Ground-state bootstrap of three planar rotors with antiferromagnetic coupling

The angles φⱼ have period 2π, and nⱼ = −i ∂/∂φⱼ has no cut-off. H = n₁² + n₂² + n₃² + V, with
  V = 3 cos(φ₁ − φ₂) − 2 cos 2φ₂ + 3 cos(φ₂ − φ₃) − cos 2φ₃.
Bound the ground energy E₀ on both sides.

Bounds are rounded outwards (lower ones down, upper ones up). Gaps and growth factors come from the printed numbers.

The ground state is invariant under (φ₁, φ₂, φ₃) → (−φ₁, −φ₂, −φ₃) and (φ₁, φ₂, φ₃) → (φ₁ + π, φ₂ + π, φ₃ + π). For an angle θ, write i[H, θ] = 2κm with [θ, m] = i, and V′ = i[m, V]. The stationarity of m sin tθ is the recursion 2κt⟨m cos tθ m⟩ = ⟨V′ sin tθ⟩ − ½κt³⟨cos tθ⟩. For instance, at t = 1:
  θ = φ₁ − φ₂: κ = 2, m = 0.5n₁ − 0.5n₂, V′ = −3 sin(φ₁ − φ₂) − 2 sin 2φ₂ + 1.5 sin(φ₂ − φ₃)
    ⟨m cos θ m⟩ = (−6 + 4⟨cos(φ₁ + φ₂)⟩ − 3⟨cos(φ₁ − φ₃)⟩ − 4⟨cos(φ₁ − φ₂)⟩ + 6⟨cos(2φ₁ − 2φ₂)⟩ + 3⟨cos(φ₁ − 2φ₂ + φ₃)⟩ − 4⟨cos(φ₁ − 3φ₂)⟩)/16
  θ = 2φ₂: κ = 4, m = 0.5n₂, V′ = 1.5 sin(φ₁ − φ₂) + 2 sin 2φ₂ − 1.5 sin(φ₂ − φ₃)
    ⟨m cos θ m⟩ = (4 − 3⟨cos(φ₁ + φ₂)⟩ − 8⟨cos 2φ₂⟩ − 3⟨cos(φ₂ + φ₃)⟩ + 3⟨cos(φ₁ − 3φ₂)⟩ − 4⟨cos 4φ₂⟩ + 3⟨cos(3φ₂ − φ₃)⟩)/32
  θ = φ₂ − φ₃: κ = 2, m = 0.5n₂ − 0.5n₃, V′ = 1.5 sin(φ₁ − φ₂) + 2 sin 2φ₂ − 3 sin(φ₂ − φ₃) − sin 2φ₃
    ⟨m cos θ m⟩ = (−6 − 3⟨cos(φ₁ − φ₃)⟩ + 6⟨cos(φ₂ + φ₃)⟩ − 4⟨cos(φ₂ − φ₃)⟩ + 3⟨cos(φ₁ − 2φ₂ + φ₃)⟩ − 4⟨cos(3φ₂ − φ₃)⟩ + 6⟨cos(2φ₂ − 2φ₃)⟩ − 2⟨cos(φ₂ − 3φ₃)⟩)/16

For a real periodic F, H is the local energy ε = (H exp F)/exp F plus a positive form in the operators ∂ⱼ − ∂ⱼF. Take
  F = −0.6 cos(φ₁ − φ₂) + 0.3 cos 2φ₂ − 0.4 cos(φ₂ − φ₃) + 0.3 cos 2φ₃
  ∂₁F = 0.6 sin(φ₁ − φ₂)
  ∂₂F = −0.6 sin(φ₁ − φ₂) − 0.6 sin 2φ₂ + 0.4 sin(φ₂ − φ₃)
  ∂₃F = −0.4 sin(φ₂ − φ₃) − 0.6 sin 2φ₃
  ε = −0.88 + 0.36 cos(φ₁ + φ₂) − 0.24 cos(φ₁ − φ₃) + 1.8 cos(φ₁ − φ₂) − 0.8 cos 2φ₂ + 0.48 cos(φ₂ + φ₃) + 2.2 cos(φ₂ − φ₃) + 0.2 cos 2φ₃ + 0.36 cos(2φ₁ − 2φ₂) + 0.24 cos(φ₁ − 2φ₂ + φ₃) − 0.36 cos(φ₁ − 3φ₂) + 0.18 cos 4φ₂ − 0.24 cos(3φ₂ − φ₃) + 0.16 cos(2φ₂ − 2φ₃) − 0.24 cos(φ₂ − 3φ₃) + 0.18 cos 4φ₃
A sum of squares proves ε ≥ −5.4, so E₀ ≥ −5.4. With more harmonics,
  F = −0.74 cos(φ₁ − φ₂) + 0.2 cos 2φ₂ − 0.36 cos(φ₂ + φ₃) − 0.7 cos(φ₂ − φ₃) + 0.12 cos 2φ₃ − 0.04 cos(2φ₁ − 2φ₂) + 0.02 cos(φ₁ − 3φ₂)
  ε = −1.2844 + 0.032 cos 2φ₁ + 0.3024 cos(φ₁ + φ₂) − 0.2664 cos(φ₁ + φ₃) − 0.518 cos(φ₁ − φ₃) + 1.3776 cos(φ₁ − φ₂) − 1.1408 cos 2φ₂ − 0.272 cos(φ₂ + φ₃) + 1.8304 cos(φ₂ − φ₃) − 0.52 cos 2φ₃ − 0.0288 cos(2φ₁ − φ₂ + φ₃) − 0.056 cos(2φ₁ − φ₂ − φ₃) + 0.2276 cos(2φ₁ − 2φ₂) + 0.5396 cos(φ₁ − 2φ₂ + φ₃) + 0.3084 cos(φ₁ − 2φ₂ − φ₃) − 0.096 cos(φ₁ − 3φ₂) + 0.08 cos 4φ₂ − 0.144 cos(3φ₂ + φ₃) − 0.28 cos(3φ₂ − φ₃) + 0.1296 cos(2φ₂ + 2φ₃) + 0.49 cos(2φ₂ − 2φ₃) − 0.0864 cos(φ₂ + 3φ₃) − 0.168 cos(φ₂ − 3φ₃) + 0.0288 cos 4φ₃ + 0.1184 cos(3φ₁ − 3φ₂) + 0.056 cos(2φ₁ − 3φ₂ + φ₃) + 0.0288 cos(2φ₁ − 3φ₂ − φ₃) − 0.0912 cos(2φ₁ − 4φ₂) − 0.042 cos(φ₁ − 4φ₂ + φ₃) − 0.0216 cos(φ₁ − 4φ₂ − φ₃) + 0.024 cos(φ₁ − 5φ₂) + 0.0064 cos(4φ₁ − 4φ₂) − 0.0064 cos(3φ₁ − 5φ₂) + 0.002 cos(2φ₁ − 6φ₂)
Now ε ≥ −4.94, so E₀ ≥ −4.94.

At level L, an operator O combines products of up to L of V's exponentials, and of up to L − 1 with one nⱼ. Every state has ⟨O†O⟩ ≥ 0, and the ground state is stationary and has ⟨O†[H, O]⟩ ≥ 0 too. The least and greatest ⟨H⟩ that they allow bound E₀, by exactly checked semidefinite duals. The gap is from the lower bound to the best trial energy, relative to the energy gained from V, −E₀ ≈ 3.98.

L | operators | lower, from ⟨O†O⟩ alone | lower | upper | gap | seconds
1 | 12 | −4.55 | −4.45 | none | 0.12 | 0.1
2 | 64 | −4.033 | −4.001 | −0.91 | 0.0063 | 9

Trial states give E₀ ≤ −3.80 (a product state) and E₀ ≤ −3.976 (all |nⱼ| ≤ 9). With constraints left out at level 2:

restriction | lower | distance from the best trial energy grows by
⟨O†[H, O]⟩ ≥ 0 only at level 1, stationarity kept | −4.028 | ×2.1
no product of two exponentials | −4.065 | ×3.6
no new operator uses φ₁ − φ₂ | −4.12 | ×5.8
no new operator uses 2φ₂ | −4.047 | ×2.8
no new operator uses φ₂ − φ₃ | −4.038 | ×2.5

The constraints bound other means too. The last two columns are uncertified.

mean of | certified at level 2, with ⟨H⟩ ≤ the trial energy | an optimum of ⟨O†O⟩ ≥ 0 at level 1 | product state
cos(φ₁ − φ₂) | [−0.744, −0.713] | −0.74 | −0.70
cos(φ₂ − φ₃) | [−0.779, −0.753] | −0.78 | −0.75
cos 2φ₂ | [0.548, 0.596] | 0.59 | 0.63
cos 2φ₃ | [0.446, 0.490] | 0.48 | 0.51
n₁² | [0.431, 0.521] | 0.36 | 0.50
n₁n₂ | [−0.218, −0.165] | −0.14 | 0 within 10⁻⁴
n₃² | [0.629, 0.721] | 0.55 | 0.72

Second-order perturbation theory gives −5.13, which is provably too low. The harmonic approximation min V + ½Σω, with min V ≈ −9 and ω ≈ 2.05, 3.51, 5.61, gives −3.415, which is provably too high.